Searching for the best lower bound from a fixed number of operators: one C–O σ bond and one O–H σ bond of hydroxyacetone with its C4–O5 bond stretched to 1.95 Å

Hydroxyacetone (C₃H₆O₂, SMILES CC(=O)CO, with its heavy atoms numbered from the left), with its C4–O5 bond stretched from 1.40 to 1.95 Å. Bond lengths in Å: O5–H11 0.97. We keep 4 electrons in 4 localized RHF/6-31G orbitals, and freeze the other 36. Filled in the mean field: 1 = σ(O5–H11), 2 = σ(C4–O5). Empty: 3 = σ*(C4–O5), 4 = σ*(O5–H11).

Let a_p and b_p remove an up and a down electron from orbital p, and E_pq = a_p†a_q + b_p†b_q. Then H = Σ h_pq E_pq + ½ Σ (pq|rs) (E_pq E_rs − δ_qr E_ps) is defined by these rounded integrals, with h_pq = h_qp and (pq|rs) = (qp|rs) = (rs|pq). Any others are set to zero. That can drop small repulsion integrals, apart from their mean field, which we add to h. With that and the rounding, this H is only a model of the active space. Energies are in millihartree.
h11 = −2756, h22 = −2079, h33 = −1535, h44 = −1507, h12 = −142, h13 = 45, h14 = −302, h23 = 407, h24 = −8, h34 = 26
(11|11) = 837, (11|22) = 506, (11|33) = 432, (11|44) = 704, (22|22) = 579, (22|33) = 535, (22|44) = 435, (33|33) = 569, (33|44) = 376, (44|44) = 670
(12|12) = 37, (13|13) = 24, (14|14) = 181, (23|23) = 183, (24|24) = 18, (34|34) = 13
(11|12) = 6, (11|13) = −5, (11|14) = 94, (11|23) = −178, (11|24) = 15, (11|34) = 7, (22|12) = 35, (22|13) = −22, (22|14) = 111, (22|23) = −80, (22|24) = −8, (22|34) = 6, (33|12) = 24, (33|13) = −17, (33|14) = 96, (33|23) = 5, (33|24) = −9, (33|34) = 8, (44|12) = −8, (44|13) = 2, (44|14) = 15, (44|23) = −143, (44|24) = 15, (44|34) = 9
(12|13) = −28, (12|14) = 16, (12|23) = −4, (12|24) = 15, (12|34) = −16, (13|14) = −6, (13|24) = −14, (13|34) = 14, (14|23) = −71, (14|24) = −18, (14|34) = 8, (23|24) = 2, (23|34) = −6, (24|34) = −14

E₀ is the lowest energy of this finite-basis H for N↑ = 2 up and N↓ = 2 down electrons. Write u_p = a_p†a_p and d_p = b_p†b_p for the occupations. ⟨H⟩ is linear in the moments, the expectation values of normal-ordered products, which make up the reduced density matrices (RDMs). As H is real, we can take the state to be real, so that a product and its adjoint have the same moment. We also average every state over exchanging up and down, so that ⟨d1⟩ = ⟨u1⟩ and so on. Minimizing ⟨H⟩ over all values of the moments that meet a chosen set of necessary conditions is a semidefinite program, and gives a lower bound (the variational 2-RDM method, or bootstrap).

The N-representability conditions that we impose are:
- Sum rules: ⟨(N↑ − 2)X⟩ = ⟨(N↓ − 2)X⟩ = 0, where X is 1, a_p†a_q or b_p†b_q.
- Box bounds: a product of occupations has a moment between 0 and 1, and any other moment is within ±0.5.
- ⟨A†A⟩ ≥ 0 for each single operator A that is a product of one or two creators or annihilators.
- The square O†O has ⟨O†O⟩ ≥ 0 for every real combination O of the operators in a chosen basis, so that their moment matrix ⟨A†B⟩ is positive semidefinite. It has a block for each way of changing N↑ and N↓, up to exchanging them: a†a (with b†b and 1), a†b, aa, ba, a†a†, a†b†, a and a†. Complete blocks give the P (pair), Q (hole pair) and G (particle–hole) conditions.

This H is small enough to diagonalize, so we do that first. To make a trial state, we take the main kets of the exact lowest state, and optimize and round their amplitudes. This trial state, which we don't normalize, gives an upper bound. In its kets, pq creates the singlet pair a_p†b_q† + a_q†b_p†, and pp creates a_p†b_p†.
ψ = 200|11 22⟩ − 43|11 33⟩ − 17|22 44⟩ + 7|11 23⟩ + 4|14 23⟩ + 4|33 44⟩ − 3|12 33⟩ − 3|12 34⟩ − 3|12 44⟩ − 2|11 44⟩ − 2|22 33⟩
Its energy is U ≈ −6366.997, and its correlation energy, counted from its first ket, is 63. The orbitals hold 1.98, 1.91, 0.09 and 0.02 electrons. By the gap we mean U minus the lower bound, and by a gain or loss a rise or fall of the lower bound. We also solve with complete blocks beforehand, and use that bound and E₀ to judge our progress and decide when to stop.

We start with the operators that come nearest to annihilating ψ, those whose ⟨A†A⟩ in ψ is under 0.1 times its average over all states with this number and spin:
Block a†a: a1†a2, a1†a3, a1†a4, a2†a4, u3, a3†a4, u4, b1†b2, b1†b3, b1†b4, b2†b4, d3, b3†b4, d4
Block a†b: all but a2†b1, a2†b3, a3†b1, a3†b2, a4†b1, a4†b2 and a4†b3
Block aa: all but a2a1 and a3a1
Block ba: all but b1a1, b2a1, b3a1, b1a2, b2a2, b1a3 and b3a3
Block a†a†: all but a2†a4† and a3†a4†
Block a†b†: all but a2†b2†, a2†b4†, a3†b3†, a3†b4†, a4†b2†, a4†b3† and a4†b4†
Block a: a3, a4
Block a†: a1†, a2†
The bound is then −7624.

We may add 14 operators, and want the smallest gap. We first choose them greedily. At each step we look for single operators or small groups that would rule out the current minimizer, and shortlist them, mainly by cheap estimates that use ψ. We try each candidate by solving again, and keep the one that raises the bound most per operator. Those that we show or work through are picked afterwards: the winner, and a sample that favours large gains and violations. Choices are made before rounding, and ties or very near ties are broken arbitrarily. Gains, losses and computed bounds follow from the rounded gaps, so a very small gain or loss shows as zero. Moments, matrix entries, weights and other diagnostics are each rounded from unrounded values, so they can disagree in the last digits, or show as zero when small. Numbers are computed in floating point unless they are called proved. Proved bounds are rounded outwards, and the windows between them come from the printed numbers, as do percentages. By the minimizer we mean the optimal moments, taken near their analytic centre if they aren't unique.

In tables, O combines the new operators, and perhaps some already in the basis, so that its square has a negative average at the minimizer.

Steps 1 and 2, showing only what we keep:
step | gap | add | O | ⟨O†O⟩ | in ψ | gain
1 | 1257 | a2†a3 | a1†a4 − a2†a3 | −1.0 | 0.08 | 440
2 | 817 | b3†b2 | a1†a4 − a2†a3 − 0.7 b3†b2 | −0.91 | 0.21 | 322

The dual solution is a certificate: it writes ⟨H⟩ as the bound plus nonnegative terms, such as weighted squares. A term's slack is its value in ψ, so the slacks add up to the gap and show where the bound, or ψ, falls short. In a tight certificate, an operator's square can therefore have a large weight only if the operator nearly annihilates ψ. A certificate's split into squares isn't unique, so squares that we quote in different places can come from different splits.

Step 3. The gap is 495. We try 47 candidates, and show 7.
Terms with most slack, taking at most one from each block: 362(0.5 + ⟨a1†b1†b4a4⟩) has 151; the square of a2†a3 − 0.83 a1†a4 − 0.65 b1†b4 + 0.62 b3†b2 + … with weight 289 has 46.
(a) The minimizer has ⟨a1†b3†b4a4⟩ = −0.5 (0.00 in ψ; coefficient 32 in ⟨H⟩, counting every term with this moment), ⟨a1†b2†b4a4⟩ = 0.5 (0.01 in ψ; coefficient −72 in ⟨H⟩), ⟨u1⟩ = 1.00, ⟨u4⟩ = 0.00, ⟨u1u4⟩ = 0, ⟨u2u4⟩ = 0.00, ⟨u3u4⟩ = 0.00 and ⟨u4a2†a3⟩ = 0.00. For O = a2†a4 − a3†a4 − 0.7 b4†b1,
⟨O†O⟩ = [⟨u4⟩ − ⟨u2u4⟩] + [⟨u4⟩ − ⟨u3u4⟩] + 0.49[⟨u1⟩ − ⟨u1u4⟩] + 2⟨u4a2†a3⟩ − 1.4⟨a1†b2†b4a4⟩ + 1.4⟨a1†b3†b4a4⟩ = 0.00 + 0.00 + 0.49 + 0.00 − 0.70 − 0.70 = −0.91, against 0.48 in ψ.
Adding b4†b1 would constrain ⟨a1†b1†b4a4⟩, ⟨a1†b2†b4a4⟩, ⟨a1†b1†b4a2⟩, ⟨a1†b3†b4a4⟩ and ⟨a1†b1†b4a3⟩, whose box-bound terms have slack 151 + 35 + 32 + 16 + 12 = 246. It gains 243.
(b) The minimizer has ⟨a1†b1†b4a3⟩ = 0.5 (0.00 in ψ; coefficient −24 in ⟨H⟩), ⟨a1†b1†b3a3⟩ = −0.5 (−0.01 in ψ; coefficient 48 in ⟨H⟩), ⟨u1d3⟩ = 0.23 (0.05 in ψ), ⟨u3⟩ = 0.23, ⟨u1d4⟩ = 0.00, ⟨a3†a4⟩ = 0.00 and ⟨d1a3†a4⟩ = 0.00. For O = a1†b3 − a1†b4 − 0.8 a3†b1,
⟨O†O⟩ = [⟨u3⟩ − ⟨u1d3⟩] + [⟨u4⟩ − ⟨u1d4⟩] + 0.64[⟨u1⟩ − ⟨u1d3⟩] − 2[⟨a3†a4⟩ − ⟨d1a3†a4⟩] + 1.6⟨a1†b1†b3a3⟩ − 1.6⟨a1†b1†b4a3⟩ = 0.00 + 0.00 + 0.49 + 0.00 − 0.80 − 0.80 = −1.11, against 0.60 in ψ.
Adding a3†b1 would constrain ⟨a1†b1†b3a3⟩ and ⟨a1†b1†b4a3⟩, whose box-bound terms have slack 24 + 12 = 36. It gains 38.
Gains from other candidates: a4†b1 → 234; b1a1 → 187; b1a3 → 48; a4†b2† → 64; a4†b4† → 192.
We keep b4†b1, which moves an electron from σ(O5–H11) to σ*(O5–H11). To see why a1†a4 and b4†b1 go together, note that a1†a4|22 44⟩ = b4†b1|11 22⟩. These kets have amplitudes −17 and 200 in ψ, so they cancel in a1†a4 + 0.085 b4†b1. Its square averages to 0.0018 in ψ, against 0.0089 for a1†a4 alone. The new certificate has b4†b1 in the square of a1†a4 − 0.2 a2†a4 + 0.18 b4†b1 + 0.18 a1†a2 + …, with weight 985, and its cross terms with b4†b1 supply all of the coefficient 362 of ⟨a1†b1†b4a4⟩ in ⟨H⟩.

Step 4. The gap is 252.4. We try 45 candidates, and show 12.
Terms with most slack: the square of a2†a3 + 0.69 b3†b2 − 0.65 b1†b4 + 0.63 u3 + … with weight 258 has 54; 74(0.5 + ⟨a1†b1†b2a2⟩) has 37; 64(0.5 − ⟨a1†b3†b4a2⟩) has 32.
(a) The minimizer has ⟨a1†b3†b4a2⟩ = 0.5 (0.00 in ψ; coefficient −64 in ⟨H⟩), ⟨u3⟩ = 0.25, ⟨u4⟩ = 0.03, ⟨u1d4⟩ = 0.00 and ⟨u2d3⟩ = 0.23. For O = a1†b4 + a2†b3,
⟨O†O⟩ = [⟨u4⟩ − ⟨u1d4⟩] + [⟨u3⟩ − ⟨u2d3⟩] − 2⟨a1†b3†b4a2⟩ = 0.03 + 0.02 − 1.00 = −0.95, against 0.043 in ψ.
Adding a2†b3 would constrain ⟨a1†b3†b4a2⟩ and ⟨d2a2†a3⟩, whose box-bound terms have slack 32 + 6 = 38. It gains 59.4.
(b) The minimizer has ⟨a2†b2†b4a4⟩ = −0.5 (−0.01 in ψ; coefficient 36 in ⟨H⟩), ⟨u2⟩ = 0.75 and ⟨u2d4⟩ = 0.03. For O = a2†b4 − 0.5 a4†b2,
⟨O†O⟩ = [⟨u4⟩ − ⟨u2d4⟩] + 0.25[⟨u2⟩ − ⟨u2d4⟩] + ⟨a2†b2†b4a4⟩ = 0.00 + 0.18 − 0.50 = −0.32, against 0.23 in ψ.
Adding a4†b2 would constrain ⟨a2†b2†b4a4⟩, whose box-bound term has slack 18. It gains 17.0.
(c) The minimizer has ⟨a1†b1†b2a2⟩ = −0.5 (0.00 in ψ; coefficient 74 in ⟨H⟩), ⟨u1⟩ = 0.97 and ⟨u1u2⟩ = 0.74. For O = a1†a2 + 0.8 b2†b1,
⟨O†O⟩ = [⟨u2⟩ − ⟨u1u2⟩] + 0.64[⟨u1⟩ − ⟨u1u2⟩] + 1.6⟨a1†b1†b2a2⟩ = 0.01 + 0.15 − 0.80 = −0.64, against 0.043 in ψ.
Adding b2†b1 would constrain ⟨a1†b1†b2a2⟩ and ⟨a1†b3†b4a2⟩, whose box-bound terms have slack 37 + 32 = 69. It gains 72.9.
Gains from other candidates: the constant → 25.8; a2†a1 → 72.5; b4†b3 → 46.6; b2a2 → 39.9; b1a3 → 32.6; a2†b2† → 66.6; a2†b2†, a3†b3† and a4†b4† → 148.8; a3†b3† → 44.2; a4†b2† → 32.2.
We keep b2†b1, which moves an electron from σ(O5–H11) to σ(C4–O5).

Step 5. The gap is 179.5. We try 44 candidates, and show 11.
(a) The minimizer has ⟨d2a2†a3⟩ = 0.5 (0.03 in ψ; coefficient −320 in ⟨H⟩), ⟨a2†a3⟩ = 0.30 (0.03 in ψ; coefficient 1628 in ⟨H⟩), ⟨a2†b3†b2a3⟩ = −0.22 (0.00 in ψ; coefficient 366 in ⟨H⟩), ⟨u2⟩ = 0.76, ⟨u3⟩ = 0.24, ⟨u2d2⟩ = 0.51, ⟨u2d3⟩ = 0.22, ⟨u3d3⟩ = 0 and ⟨d3a2†a3⟩ = −0.20. For O = a2†b2 + a3†b2 − a3†b3,
⟨O†O⟩ = [⟨u2⟩ − ⟨u2d2⟩] + [⟨u2⟩ − ⟨u2d3⟩] + [⟨u3⟩ − ⟨u3d3⟩] − 2⟨d2a2†a3⟩ + 2⟨a2†b3†b2a3⟩ − 2[⟨a2†a3⟩ − ⟨d3a2†a3⟩] = 0.25 + 0.54 + 0.24 − 1.00 − 0.44 − 1.00 = −1.41, against 0.83 in ψ.
Adding a3†b2 would constrain ⟨a1†b2†b4a3⟩ and ⟨d2a2†a3⟩, whose box-bound terms have slack 27 + 7 = 34. It gains 45.0.
(b) The minimizer has ⟨a1†b1†b3a3⟩ = −0.5 (−0.01 in ψ; coefficient 48 in ⟨H⟩), ⟨a1†b2†b4a3⟩ = 0.5 (0.01 in ψ; coefficient −56 in ⟨H⟩), ⟨u1u3⟩ = 0.23 (0.05 in ψ), ⟨u1⟩ = 0.98, ⟨u4⟩ = 0.03, ⟨u2u4⟩ = 0.01 and ⟨a1†a4†a3a2⟩ = 0.00. For O = a1†a3 − a2†a4 + 0.9 b3†b1,
⟨O†O⟩ = [⟨u3⟩ − ⟨u1u3⟩] + [⟨u4⟩ − ⟨u2u4⟩] + 0.81[⟨u1⟩ − ⟨u1u3⟩] + 2⟨a1†a4†a3a2⟩ + 1.8⟨a1†b1†b3a3⟩ − 1.8⟨a1†b2†b4a3⟩ = 0.01 + 0.02 + 0.61 + 0.00 − 0.90 − 0.90 = −1.16, against 0.72 in ψ.
Adding b3†b1 would constrain ⟨a1†b2†b4a3⟩ and ⟨a1†b1†b3a3⟩, whose box-bound terms have slack 27 + 24 = 51. It gains 47.8.
Gains from other candidates: a3†a1 → 47.6; d2 → 25.5; b4†b2 → 42.8; a2†b3 → 26.7; a4†b2 → 16.6; a4†b3 → 12.4; b2a2 → 40.2; b3a3 → 44.3; a3†b3† → 44.8.
We keep b3†b1, which moves an electron from σ(O5–H11) to σ*(C4–O5).

Steps 6 to 13, showing only what we keep:
step | gap | add | O | ⟨O†O⟩ | in ψ | gain
6 | 131.7 | b3a3 | b3a3 + b4a4 | −1.0 | 0.06 | 46.7
7 | 85.0 | b2a2 | b4a4 + 0.5 b2a2 | −0.31 | 0.24 | 45.2
8 | 39.8 | a4†a1 | b1†b4 − 0.8 a2†a3 + 0.3 a4†a1 − 0.3 b3†b2 | −0.071 | 0.054 | 12.9
9 | 26.88 | b1a1 | b4a4 + 0.1 b1a1 + 0.1 b2a2 | −0.013 | 0.0084 | 6.09
10 | 20.79 | u1, d2 | u1 − d2 − 0.8 d3 + 0.7 u4 | −0.021 | 0.0035 | 5.94
11 | 14.85 | b2†b3 | a1†a4 + b1†b4 + 0.7 a2†a3 + 0.7 b2†b3 | −0.019 | 0.025 | 2.26
12 | 12.59 | a3†a2 | a2†a3 + b2†b3 + 0.2 a3†a2 + 0.2 b3†b2 − 0.1 a4†a1 − 0.08 b4†b1 | −0.0071 | 0.010 | 2.11
13 | 10.48 | b4†b2 | a1†a4 + 0.7 a1†a3 + 0.3 a2†a3 + 0.1 b4†b1 − 0.1 b4†b2 | −0.0070 | 0.0072 | 2.87

With 14 operators added, the bound is −6374.61 and the gap is 7.61.

Later choices can make earlier ones redundant, so we next try swaps. We take out each of the added operators in turn, try up to 20 likely others in its place, and list the best of them. For up to seven rounds we make the best swap, unless it gains very little. After the first round, a table may show only the best swap and a random sample of the others.

Swap 1. The gap is 7.61.
Terms with most slack: the square of a1†a3 − 0.7 a1†a2 + 0.69 b3†b4 − 0.66 a2†a4 + … with weight 125 has 3.0; the square of b3a3 + 0.57 b4a4 + 0.23 b2a2 + 0.22 b3a2 + … with weight 181 has 0.6.
take out | gap without it | put in | gap then
u1 | 12.77 | a4†b4† | 10.07
a2†a3 | 10.78 | 1 | 8.72
a3†a2 | 10.55 | 1 | 9.13
a4†a1 | 8.38 | b4†b3 | 6.93
b2†b1 | 68.9 | a2†a1 | 7.84
d2 | 12.64 | a4†b4† | 9.50
b2†b3 | 10.31 | 1 | 8.30
b3†b1 | 9.58 | a3†a1 | 7.73
b3†b2 | 10.86 | 1 | 9.21
b4†b1 | 9.11 | a3a1 | 7.59
b4†b2 | 10.48 | a4†a2 | 7.77
b1a1 | 9.77 | a3a1 | 7.95
b2a2 | 14.10 | a3a1 | 12.12
b3a3 | 26.76 | b4†b3 | 12.15
Without a4†a1, the minimizer has ⟨a1†b3†b4a4⟩ = −0.019 (0.000 in ψ; coefficient 32 in ⟨H⟩). For A = a1†a4, B = b4†b3 and C = b4†b1,
⟨A†A⟩ = ⟨u4⟩ − ⟨u1u4⟩ = 0.0124
⟨A†B⟩ = ⟨a1†b3†b4a4⟩ = −0.0191, ⟨B†B⟩ = ⟨u3⟩ − ⟨u3u4⟩ = 0.047
⟨A†C⟩ = ⟨a1†b1†b4a4⟩ = −0.097, ⟨B†C⟩ = ⟨a1†a3⟩ − ⟨u4a1†a3⟩ = −0.008, ⟨C†C⟩ = ⟨u1⟩ − ⟨u1u4⟩ = 0.99
So O = A + 0.4B + 0.1C has ⟨O†O⟩ = −0.0055, against 0.010 in ψ.
We swap a4†a1 for b4†b3.

Swap 2. The gap is 6.93.
Slack in each block or other part of the certificate, leaving out any that rounds to zero: a†a 5.6, a†b 0.1, aa 0.3, ba 0.6, a†a† 0.2, a†b† 0.1.
The off-diagonal moments that lower the minimizer's energy most, relative to ψ, are ⟨a1†b1†b4a4⟩ = −0.097 (−0.084 in ψ; coefficient 362 in ⟨H⟩), ⟨a2†b2†b3a3⟩ = −0.213 (−0.204 in ψ; coefficient 366 in ⟨H⟩) and ⟨a1†a2⟩ = 0.0078 (0.0045 in ψ; coefficient −568 in ⟨H⟩).
take out | gap without it | put in | gap then
u1 | 13.61 | 1 | 9.88
a2†a3 | 12.42 | a4†a1 | 9.10
a3†a2 | 16.93 | a4†a1 | 9.28
b2†b1 | 37.1 | a2†a1 | 7.33
d2 | 13.40 | 1 | 10.67
b2†b3 | 10.72 | 1 | 8.82
b3†b1 | 8.56 | a3†a1 | 7.08
b3†b2 | 24.73 | a4†a1 | 9.52
b4†b1 | 27.06 | a4†a1 | 7.87
b4†b2 | 9.21 | 1 | 7.82
b4†b3 | 8.38 | a3a1 | 7.05
b1a1 | 8.79 | 1 | 7.47
b2a2 | 13.02 | 1 | 11.35
b3a3 | 12.86 | 1 | 11.58
These swaps would gain very little, if anything, so we stop.

A greedy search favours the blocks that it has already opened. So for each block that lacks more than 4 operators at the start, we also try filling it first, and using the others only once it stops gaining. In both stages we undo any last steps that gain little per operator. These are the operators picked, with the gap after each:
Block a†a first: a2†a3 → 817; b3†b2 → 495; b4†b1 → 252.4; b2†b1 → 179.5; b3†b1 → 131.7; b2†b3 → 85.4; b4†b2 → 64.5; b4†b3 → 48.9; a3†a2 → 38.5; d1 → 29.03; u2 → 14.92; the constant → 13.42; a4†a1 → 12.84; a2†a1 → 12.46.
Block a†b first: a4†b1 → 1003; a2†b3 → 759; a2†b1 → 574; a3†b1 → 434; a3†b2 → 307; a4†b2 → 275.5; a4†b3 → 261.8; a3a1 → 158.1; a2a1 → 79.1; a2†a3 and b3†b2 → 45.4; a4†a1 → 30.8; a4†b4† → 23.72; b4†b1 → 16.98.
Block ba first: b1a1 → 1054; b3a3 → 838; b3a1 → 648; b2a1 → 465; b2a2 → 289.7; a2†a1 → 153.9; b3†b2 → 71.9; a2†a3 → 41.2; a4†a1 → 27.27; b4†b1 → 18.24; b1a2 → 15.07; a3†a2 → 12.72; a4†b4† → 10.85; d1 → 9.48.
Block a†b† first: a2†b2† → 1044; a4†b4† → 817; a2†b4† → 606; a3†b3† → 436; a3†b4† → 269.8; a4†a3 → 159.0; a3†a2 → 82.4; b2†b3 → 43.1; b4†b1 → 30.0; a4†a1 → 20.63; b3†b2 → 17.10; b3a3 → 14.12; b2a2 → 11.36; a4†b3† → 9.51.
We also try a beam search, with a tighter shortlist. It extends each basis by only its most promising candidates, and keeps the best four such bases of each size, counting those with equal gaps as one. It picks these, with the gap after each: b3†b2 → 907; a2†a3 → 495; b4†b1 → 252.4; b2†b1 → 179.5; b3†b1 → 131.7; b3a3 → 85.0; b2a2 → 39.8; a3†a2 → 28.19; b1a1 → 21.71; u1 and d2 → 15.03; b2†b3 → 11.22; b4†b2 → 8.38; b4†b3 → 6.93.

We can also work downwards, by completing blocks and then repeatedly dropping the new operators that the certificate needs least, until few enough are left:
blocks completed | new operators | gap with them all | left after pruning | gap
all | 48 | 1.695 | a3†a2, a4†a3, b3†b2, b4†b3, a4†b1, b1a1, b2a1, b1a2, b2a2, b3a3, a2†b2†, a3†b3†, a4†b3†, a4†b4† | 175.6
We also try completing block a†a, but even that doesn't beat the greedy choice, so we don't prune it.

The best choice that we kept is u1, a2†a3, a3†a2, b2†b1, d2, b2†b3, b3†b1, b3†b2, b4†b1, b4†b2, b4†b3, b1a1, b2a2 and b3a3, with a gap of 6.93 against the greedy 7.61. It has 13 operators in common with the greedy choice.

Completing every block, which gives all of P, Q and G, would leave a gap of 1.695. Adding the T1 and T2 conditions as well, ⟨O†O + OO†⟩ ≥ 0 for every cubic O, would leave 0.241.

The sum-of-squares certificate for the conditions that we chose, rounded to rational numbers and verified in exact arithmetic, proves E₀ ≥ −6373.93. These are some of its main squares:
weight | operator | slack
1601 | a1†a4 − 0.14 b2†b3 − 0.11 a2†a3 + 0.11 b1†b4 + … | 1.1
451 | a2†a3 + 0.34 d3 + 0.33 b2†b3 + 0.25 b1†b4 + … | 0.6
243 | b3a3 + 0.24 b3a2 + 0.24 b2a3 + 0.21 b2a2 + … | 0.5
236 | d3 − 0.87 u1 + 0.86 d2 − 0.86 u4 + … | 1.1
122 | b4a4 − 0.14 b3a2 − 0.14 b2a3 + 0.1 b1a1 + … | 0.1
49 | a1†a2 − 0.82 b3†b4 − 0.67 u3 + 0.48 u4 + … | 1.0
Since a1†a4 takes an electron from the nearly empty σ*(O5–H11), it nearly annihilates ψ, and its square averages to only 0.0089 there.
Note that b3a3|11 33⟩ = b2a2|11 22⟩. These kets have amplitudes −43 and 200 in ψ, so they cancel in b3a3 + 0.21 b2a2. Its square averages to 0.00055 in ψ, against 0.044 for b3a3 alone.
Note that d2|11 22⟩ = u1|11 22⟩. So this ket of ψ is annihilated by d2 − u1. Its square averages to 0.052 in ψ, against 1.0 for d2 alone.

With the trial state, we have proved −6373.93 ≤ E₀ ≤ −6366.99, a window of 6.94, or 11% of ψ's correlation energy. Our earlier diagonalization gave E₀ ≈ −6367.24, so the lower bound is off by 6.69 and the upper by 0.25.